Three-index conditions on a few orbitals: AlO₂⁻ with Al–O1 at 2.8 Å, (10e, 8o)

The model geometry is linear, with these bond lengths in Å: each Al–O 1.63. From there Al–O1 is set to 2.8 Å, the pieces moving rigidly. H is the Coulomb Hamiltonian of 10 electrons in the 8 natural orbitals of a ¹A₁ CASSCF/def2-SVP solution, with 10 inner orbitals (8 a₁, 1 b₁, 1 b₂) kept full. This finite model is defined by its integrals in double precision, and its lower bounds say nothing about the continuum.

Orbitals (C2v labels; main atomic weights; outer means beyond the valence shells):
1 (b₁), 2 (b₂): π(Al–O2); O2 2p 85%, Al 3p 13%
3 (b₁), 4 (b₂): O1 2pπ
5 (a₁): σ(Al–O1); O1 2p 38%, Al 3s 38%
6 (a₁): σ*(Al–O1); O1 2p 60%, Al 3s 29%
7 (b₁), 8 (b₂): outer O1 pπ

The determinant Φ with occupations |22222000⟩ lies at −391.2486 hartree. E is H's lowest singlet eigenvalue, in millihartree (mEh) from there, and −E will be called the correlation energy. On which orbitals must T1 and T2′ be imposed to mend the DQG lower bound?

Energy bounds are rounded outwards (lower ones down, upper ones up). The gaps and percentages that follow come from the printed numbers.

⟨H⟩ is linear in the one- and two-electron density matrices (the moments), so its minimum under conditions that every state obeys is a lower bound, here certified in interval arithmetic. The minimizing moments are called the optimum. With annihilators a, occupations n = a†a and their total N, ⟨B†B⟩ ≥ 0 for any linear combination B of monomials aa (D), a†a† (Q) or a†a (G). For aaa (T1) or a†aa (T2), the three-electron terms cancel in ⟨B†B + BB†⟩ ≥ 0. T2′ is ⟨B†B + CC†⟩ ≥ 0, where C is of type a†aa and B adds single annihilators to it. The moments are spin-invariant, and obey the sum rules ⟨X(N − 10)⟩ = ⟨XS_z⟩ = 0 for X = 1 or a†a.

Full CI (326 ¹A₁ functions) gives a state Ψ with the leading weights |22222000⟩ 0.862, |22220200⟩ 0.103, |22112011⟩ 0.0055, |22202200⟩ 0.0051, |22022200⟩ 0.0051, |22121110⟩ 0.0040 and occupations 2.000, 2.000, 1.970, 1.970, 1.778, 0.243, 0.020, 0.020. Ψ proves E ≤ −122.936 and is numerically exact, so a lower bound's gap to that is its own slack. DQG gives E ≥ −128.81 in 0.1 s, a gap of 5.874 mEh, or 4.8% of the correlation energy.

Restricted to k orbitals, T1 and T2′ are matrices with one row for each operator, or k(2k² − k + 1) spin-adapted rows. The DQG optimum, with (uncertified) occupations 2.000, 2.000, 1.957, 1.957, 1.783, 0.256, 0.023, 0.023, violates them by over 10⁻⁵ on 5 of the 28 pairs, 28 of the 56 triples and 54 of the 70 quadruples of orbitals. An eigenvalue is the least value of a condition's mean square over B with coefficients of norm 1. Each line below adds the conditions on one of the most violated sets to DQG, or on all sets of a size at once, as separate matrices.
orbitals | rows | lowest eigenvalue | E ≥ | DQG gap closed
{5,7} | 14 | −0.0044 | −128.67 | 2.4%
{5,8} | 14 | −0.0044 | −128.67 | 2.4%
{5,7,8} | 48 | −0.0051 | −128.48 | 5.6%
{4,5,7} | 48 | −0.0051 | −128.62 | 3.2%
{3,5,8} | 48 | −0.0051 | −128.62 | 3.2%
{4,5,6,8} | 116 | −0.0070 | −127.49 | 22%
{3,5,6,7} | 116 | −0.0070 | −127.49 | 22%
{5,6,7,8} | 116 | −0.0057 | −128.02 | 13%
{3,5,7,8} | 116 | −0.0054 | −128.01 | 14%
all pairs | 392 | – | −128.56 | 4.3%
all triples | 2688 | – | −127.78 | 18%
all quadruples | 8120 | – | −125.88 | 50%

Now grow the best of those quadruples, 4 [O1 2pπ], 5 [σ(Al–O1)], 6 [σ*(Al–O1)] and 8 [outer O1 pπ], by adding each time the orbital that exposes the lowest eigenvalue. The DQG optimum violates T1 on the set. Take B₁ = a₈↓a₆↑a₅↑ and B₂ = a₈↑a₆↑a₅↓ (braces are anticommutators).
rounded mean of | Ψ | DQG
{B₁†, B₁} = n₅↑n₆↑n₈↓ + (1−n₅↑)(1−n₆↑)(1−n₈↓) = 1 − n₅↑ − n₆↑ − n₈↓ + n₅↑n₆↑ + n₅↑n₈↓ + n₆↑n₈↓ | 0.0004 | −0.0003
{B₂†, B₂} = n₅↓n₆↑n₈↑ + (1−n₅↓)(1−n₆↑)(1−n₈↑) | 0.0034 | −0.0008
{B₁†, B₂} = [n₆↑ + (1−n₆↑)]a†₅↑a†₈↓a₈↑a₅↓ = a†₅↑a†₈↓a₈↑a₅↓ | 0.0005 | 0.0026
The last column's −0.0008 for B₂ is already impossible, and the cross term makes it worse. For B = B₁ − B₂, ⟨B†B + BB†⟩ = −0.0003 − 0.0008 − 2×0.0026 = −0.0063, against 0.0028 in Ψ.
The DQG optimum violates T2′ on the set. Take B₁ = a†₈↓a₈↑a₄↑ and B₂ = a†₅↓a₅↑a₄↑.
rounded mean of | Ψ | DQG
{B₁†, B₁} = n₄↑n₈↑(1−n₈↓) + (1−n₄↑)(1−n₈↑)n₈↓ = n₈↓ + n₄↑n₈↑ − n₄↑n₈↓ − n₈↑n₈↓ | 0.0004 | 0.0002
{B₂†, B₂} = n₄↑n₅↑(1−n₅↓) + (1−n₄↑)(1−n₅↑)n₅↓ | 0.0035 | −0.0001
{B₁†, B₂} = [n₄↑ + (1−n₄↑)]a†₅↓a†₈↑a₈↓a₅↑ = a†₅↓a†₈↑a₈↓a₅↑ | 0.0005 | 0.0026
The last column's −0.0001 for B₂ is already impossible, and the cross term makes it worse. For B = B₁ − B₂, ⟨B†B + BB†⟩ = 0.0002 − 0.0001 − 2×0.0026 = −0.0051, against 0.0029 in Ψ. With 116 rows on {4,5,6,8} (0.1 s), E ≥ −127.49: 22% of the DQG gap is closed.

Adding orbital 1, 2, 3 or 7 would expose an eigenvalue of −0.00096, −0.0015, −0.0033 or −0.0055, so 7 [outer O1 pπ] is next. The previous optimum violates T1 on the enlarged set. Take B₁ = a₇↓a₆↑a₅↑ and B₂ = a₇↑a₆↑a₅↓.
rounded mean of | Ψ | optimum
{B₁†, B₁} = n₅↑n₆↑n₇↓ + (1−n₅↑)(1−n₆↑)(1−n₇↓) = 1 − n₅↑ − n₆↑ − n₇↓ + n₅↑n₆↑ + n₅↑n₇↓ + n₆↑n₇↓ | 0.0004 | 0.0009
{B₂†, B₂} = n₅↓n₆↑n₇↑ + (1−n₅↓)(1−n₆↑)(1−n₇↑) | 0.0034 | 0.0000
{B₁†, B₂} = [n₆↑ + (1−n₆↑)]a†₅↑a†₇↓a₇↑a₅↓ = a†₅↑a†₇↓a₇↑a₅↓ | 0.0005 | 0.0028
In the last column B₂ has a mean square of about zero, which by Cauchy–Schwarz leaves no room for such a cross term. For B = B₁ − B₂, ⟨B†B + BB†⟩ = 0.0009 + 0.0000 − 2×0.0028 = −0.0047, against 0.0028 in Ψ.
The previous optimum violates T2′ on the enlarged set. For B = a†₇↓a₈↑a₄↑, {B†, B} = n₄↑(1−n₇↓)n₈↑ + (1−n₄↑)n₇↓(1−n₈↑) = n₇↓ − n₄↑n₇↓ + n₄↑n₈↑ − n₇↓n₈↑ has the mean 0.0003 in Ψ, but −0.0008 in that optimum. With 230 rows on {4,5,6,7,8} (0.2 s), E ≥ −126.84: 34% of the DQG gap is closed.

Adding orbital 1, 2 or 3 would expose an eigenvalue of −0.00064, −0.0015 or −0.0075, so 3 [O1 2pπ] is next. The previous optimum violates T1 on the enlarged set. Take B₁ = a₇↑a₅↓a₅↑ and B₂ = a₇↑a₃↓a₃↑.
rounded mean of | Ψ | optimum
{B₁†, B₁} = n₅↑n₅↓n₇↑ + (1−n₅↑)(1−n₅↓)(1−n₇↑) = 1 − n₅↑ − n₅↓ − n₇↑ + n₅↑n₅↓ + n₅↑n₇↑ + n₅↓n₇↑ | 0.1113 | 0.1072
{B₂†, B₂} = n₃↑n₃↓n₇↑ + (1−n₃↑)(1−n₃↓)(1−n₇↑) | 0.0053 | 0.0055
{B₁†, B₂} = [n₇↑ + (1−n₇↑)]a†₅↑a†₅↓a₃↓a₃↑ = a†₅↑a†₅↓a₃↓a₃↑ | 0.0230 | 0.0255
In the last column the cross term's size exceeds the Cauchy–Schwarz limit √(0.1072×0.0055) = 0.0243. For B = B₁ − 4B₂, ⟨B†B + BB†⟩ = 0.1072 + 16×0.0055 − 8×0.0255 = −0.0088, against 0.0121 in Ψ.
The previous optimum violates T2′ on the enlarged set. Take B₁ = a†₇↓a₈↑a₃↑ and B₂ = a†₇↓a₇↑a₄↑.
rounded mean of | Ψ | optimum
{B₁†, B₁} = n₃↑(1−n₇↓)n₈↑ + (1−n₃↑)n₇↓(1−n₈↑) = n₇↓ − n₃↑n₇↓ + n₃↑n₈↑ − n₇↓n₈↑ | 0.01038 | 0.01161
{B₂†, B₂} = n₄↑n₇↑(1−n₇↓) + (1−n₄↑)(1−n₇↑)n₇↓ | 0.00656 | 0.00664
{B₁†, B₂} = [(1−n₇↓) + n₇↓]a†₃↑a†₈↑a₇↑a₄↑ = a†₃↑a†₈↑a₇↑a₄↑ | −0.00796 | −0.00917
In the last column the cross term's size exceeds the Cauchy–Schwarz limit √(0.01161×0.00664) = 0.00878. For B = 2B₁ + 3B₂, ⟨B†B + BB†⟩ = 4×0.01161 + 9×0.00664 − 12×0.00917 = −0.00384, against 0.00504 in Ψ. With 402 rows on {3,4,5,6,7,8} (0.3 s), E ≥ −123.779: 86% of the DQG gap is closed.

Adding orbital 1 or 2 would expose an eigenvalue of −0.0012 or −0.0012, so 1 [π(Al–O2)] is next. With 644 rows on {1,3,4,5,6,7,8} (0.7 s), E ≥ −123.300: 94% of the DQG gap is closed.

Orbital 2 [π(Al–O2)] comes last. With 968 rows on {1,2,3,4,5,6,7,8} (1.5 s), E ≥ −123.181: 96% of the DQG gap is closed, and 0.245 mEh (0.20% of the correlation energy) is left.

Leaving one orbital out loses part of the full gain, from DQG to T1 and T2′ on all orbitals:
orbital | occupation in Ψ | E ≥ | share of the full gain lost
1 [π(Al–O2)] | 2.000 | −123.300 | 2.1%
2 [π(Al–O2)] | 2.000 | −123.300 | 2.1%
3 [O1 2pπ] | 1.970 | −126.52 | 59%
4 [O1 2pπ] | 1.970 | −126.52 | 59%
5 [σ(Al–O1)] | 1.778 | −127.17 | 71%
6 [σ*(Al–O1)] | 0.243 | −127.14 | 70%
7 [outer O1 pπ] | 0.020 | −126.39 | 57%
8 [outer O1 pπ] | 0.020 | −126.39 | 57%

So 6 of the 8 orbitals, with 42% of the rows, bring 89% of what all 8 gain.